A spin-6 Bose gas with collision energies 0, 7, 6, 0, 4, 0, 2: bounds for all particle numbers

N bosons of spin f = 6 share one spatial mode, so each has 13 states. With n_F the number of pairs of total spin F = 0, 2, 4, 6, 8, 10, 12,
H = 7 n₂ + 6 n₄ + 4 n₈ + 2 n₁₂.
Bound the ground-state energy E_N for every N, and the energy per pair e = lim 2E_N/N².

Bounds are rounded outwards (lower ones down, upper ones up). Pair fractions are rounded to sum to 1.

The energy per pair is linear in the fractions x_F of pairs with each F, and any condensate bounds it from above. In one Zeeman state the x_F are squared Clebsch–Gordan coefficients, and the energies are about 2 for |6⟩, 1.043 for |5⟩, 2.173 for |4⟩, 1.441 for |3⟩, 2.459 for |2⟩, 2.889 for |1⟩ and 2.454 for |0⟩. The lowest has x = (0, 0, 0, 0, 0, 11/23, 12/23). Among all superpositions of two Zeeman states, the following have the two lowest interior minima. The state √p |5⟩ + √(1 − p) |0⟩ has at most (24/23) p² + 2.4541 (1 − p)² + (112/437) p(1 − p), which is at most 0.785 at p = 0.718. The state √p |5⟩ + √(1 − p) |1⟩ has at most (24/23) p² + 2.8887 (1 − p)² + (304/161) p(1 − p), which is at most 1.039 at p = 0.951. Varying all 13 amplitudes gives e ≤ 0.346, with x ≈ (0.0769, 0, 0, 0.3746, 0, 0.3760, 0.1725).

For k = 1, …, 12, the rank-k multipole's square, N + 2 Σ R_k(F) n_F with the 6j symbol R_k(F) = 13{6 6 F; 6 6 k}, isn't negative. So G_k = Σ R_k(F) x_F ≥ −1/(N − 1), which tends to 0. Minimizing over the x_F under such conditions bounds e from below. Start from e ≥ 0 at x₀ = 1, and each time impose the violated one that gains most. Only the closest runners-up are named, and bounds come from the unrounded minima.
1. G₁ = (−42 x₀ − 39 x₂ − 32 x₄ − 21 x₆ − 6 x₈ + 13 x₁₀ + 36 x₁₂)/42 is −1 there. Imposing G₁ ≥ 0 gains nothing, but moves the minimum to x₆ = 13/34 and x₁₀ = 21/34.
2. G₃ = (−308 x₀ − 184 x₂ + 19 x₄ + 140 x₆ + 58 x₈ − 132 x₁₀ + 121 x₁₂)/308 is −1/11 there. Imposing G₃ ≥ 0 gives e ≥ 0.128, at x₆ = 275/646, x₁₀ = 399/782 and x₁₂ = 28/437. In its place, G₂ (which was −0.27) would give 0.046, G₄ (which was −0.12) would give no gain and G₈ (which was −0.050) would give no gain.
3. G₂ = (770 x₀ + 609 x₂ + 280 x₄ − 105 x₆ − 370 x₈ − 275 x₁₀ + 484 x₁₂)/770 is −0.2 there. Imposing G₂ ≥ 0 gives e ≥ 0.345, at x₀ ≈ 0.077, x₆ ≈ 0.375, x₁₀ ≈ 0.376 and x₁₂ ≈ 0.172. In its place, G₄ (which was −0.12) would give 0.345.
All 12 now hold. As Σ x_F = 1,
7 x₂ + 6 x₄ + 4 x₈ + 2 x₁₂ = 1960/5681 + (5040/5681) G₁ + (3080/5681) G₃ + (6160/5681) G₂ + (3035/437) x₂ + (33536/5681) x₄ + (1256/299) x₈,
so for every N, (1960/5681) N(N − 1) − (14280/5681) N ≤ 2E_N ≤ 0.346 N(N − 1).

Before rounding, the two sides agree within 10⁻⁵, so no condensate beats the best one found by more than that, while the mean over all pair states is 207/91. Unrounded, the best condensate has, for k ≤ 8, G₁ ≈ 0, G₂ ≈ 0, G₃ ≈ 0, G₄ ≈ 0, G₅ ≈ 0, G₆ ≈ 0.37, G₇ ≈ 0, G₈ ≈ 0.

At finite N, the bounds on E_N are:
N | ≥ (same certificate) | ≥ (linear program at this N) | ≤ (diagonalization) | ≤ (condensate)
4 | −3.0 | 0.0 | 0.5 | 2.1
5 | −2.9 | 0.0 | 1.6 | 3.5
6 | −2.4 | 0.0 | 2.7 | 5.2
8 | −0.4 | 0.0 | 6.3 | 9.7
9 | 1.1 | 1.1 | 8.6 | 12.5